Sharing out the kinetic energy in HeH₃⁴⁺ as a fork

Nucleus 1 (charge 1) is at (0,0,0); nuclei 2,3 (charge 1) are at height z = 0.96, 0.4 from the z axis, at azimuths 0° and 180°; nucleus 4 (charge 2) is at (0,0,−0.8). They are held fixed. An electron in ℝ³, at distances r₁, …, r₄ from them, has H = −½Δ − 1/r₁ − 1/r₂ − 1/r₃ − 2/r₄ in atomic units. How well do fragments of fewer than 4 nuclei bound its ground energy E from below?

Bounds are rounded outwards (lower ones down, upper ones up). Gaps, and the percentages of them closed, come from the printed bounds.

The point group C₂v makes the sites within {2,3} equivalent. The distances are
site | to 1 | to 2 | to 3 | to 4
1 | 0 | 1.04 | 1.04 | 0.8
2 | 1.04 | 0 | 0.8 | 1.80
4 | 0.8 | 1.80 | 1.80 | 0

If H is an average of Hamiltonians with charges on fewer sites, E is at least the average of their ground energies, since H's ground state is a trial state for each of these fragments. If each fragment's weight is shared among its images under C₂v, it's enough to match the total charges 1 on {1}, 2 on {2,3} and 2 on {4}. Single atoms do best with charge 5 each and the weights 1/5, 2/5 and 2/5, which gives E ≥ −12.5. For more sites, a search with linear programs picks weights, and charges in steps of 0.5. Pairs are certified in spheroidal coordinates, larger fragments by Birman–Schwinger.

With nearest-neighbour pairs:
−½Δ − 1.5/r₁ − 3/r₄ (sites 0.8 apart) ≥ −6.463, weight 2/3
−½Δ − 3/r₂ − 3/r₃ (sites 0.8 apart) ≥ −9.119, weight 1/3
The charges add up: (2/3)(1.5) = 1 on {1}; (1/3)(6) = 2 on {2,3}; (2/3)(3) = 2 on {4}. So E ≥ −(2/3)(6.463) − (1/3)(9.119) ≥ −7.349.

With all pairs:
−½Δ − 2.5/r₁ − 2/r₂ (sites 1.04 apart) ≥ −5.298, weight 1/5
−½Δ − 2.5/r₁ − 2/r₄ (sites 0.8 apart) ≥ −5.925, weight 1/5
−½Δ − 2.5/r₂ − 2.5/r₄ (sites 1.80 apart) ≥ −4.721, weight 2/5
−½Δ − 3/r₂ − 3/r₄ ≥ −6.327, weight 1/5
The charges add up: (1/5)(2.5) + (1/5)(2.5) = 1 on {1}; (1/5)(2) + (2/5)(2.5) + (1/5)(3) = 2 on {2,3}; (1/5)(2) + (2/5)(2.5) + (1/5)(3) = 2 on {4}. So E ≥ −(1/5)(5.298) − (1/5)(5.925) − (2/5)(4.721) − (1/5)(6.327) ≥ −5.399.

With triples:
−½Δ − 1/r₁ − 2/r₂ − 2/r₄ (sites 1.04, 0.8, 1.80 apart) ≥ −4.691, weight 1
Its images average to H, so E ≥ −4.691.

All 4 nuclei together, with 14 Sturmian shells each, give −4.6082 ≤ E ≤ −4.6004 in 1.2 s. Gaps are measured from −4.6004.
fragments | site sets tried | lower | gap/(−E) | previous gap closed | added time
atoms | 3 | −12.5 | 172% | – | –
nearest-neighbour pairs | 2 | −7.349 | 60% | 65% | 0.2 s
all pairs | 4 | −5.399 | 17% | 71% | 0.2 s
triples | 3 | −4.691 | 2.0% | 89% | 4.1 s

By weight, the chosen pairs are 1.45 apart, against 1.21 over all 6 pairs. Searching again without one pair and its equivalents takes −5.399 to −7.349 for {2,4}, −5.718 for {1,2} and −5.718 for {1,4}. The pair bound lets each fragment choose its own state, with these uncertified moments:
state | ⟨−½Δ⟩ | ⟨1/r⟩ at 1 | ⟨1/r⟩ at 2,3 | ⟨1/r⟩ at 4
{1,2}, charges 2.5, 2 | 3.02 | 2.22 | 1.39 | –
{1,4}, charges 2.5, 2 | 3.45 | 2.34 | – | 1.76
{2,4}, charges 2.5, 2.5 | 2.73 | – | 1.49 | 1.49
{2,4}, charges 3, 3 | 4.03 | – | 1.73 | 1.73
all 4 | 2.1 | 1.57 | 0.801 | 1.74
On average they pay 3.19 of kinetic energy for 8.59 of attraction, where the real state pays 2.1 for 6.7.

The nuclei repel by at least 7.889, so the −7.349 from nearest-neighbour pairs, unlike the atoms' bound, puts this geometry above −2, the energy of He⁺ and 3 distant bare nuclei.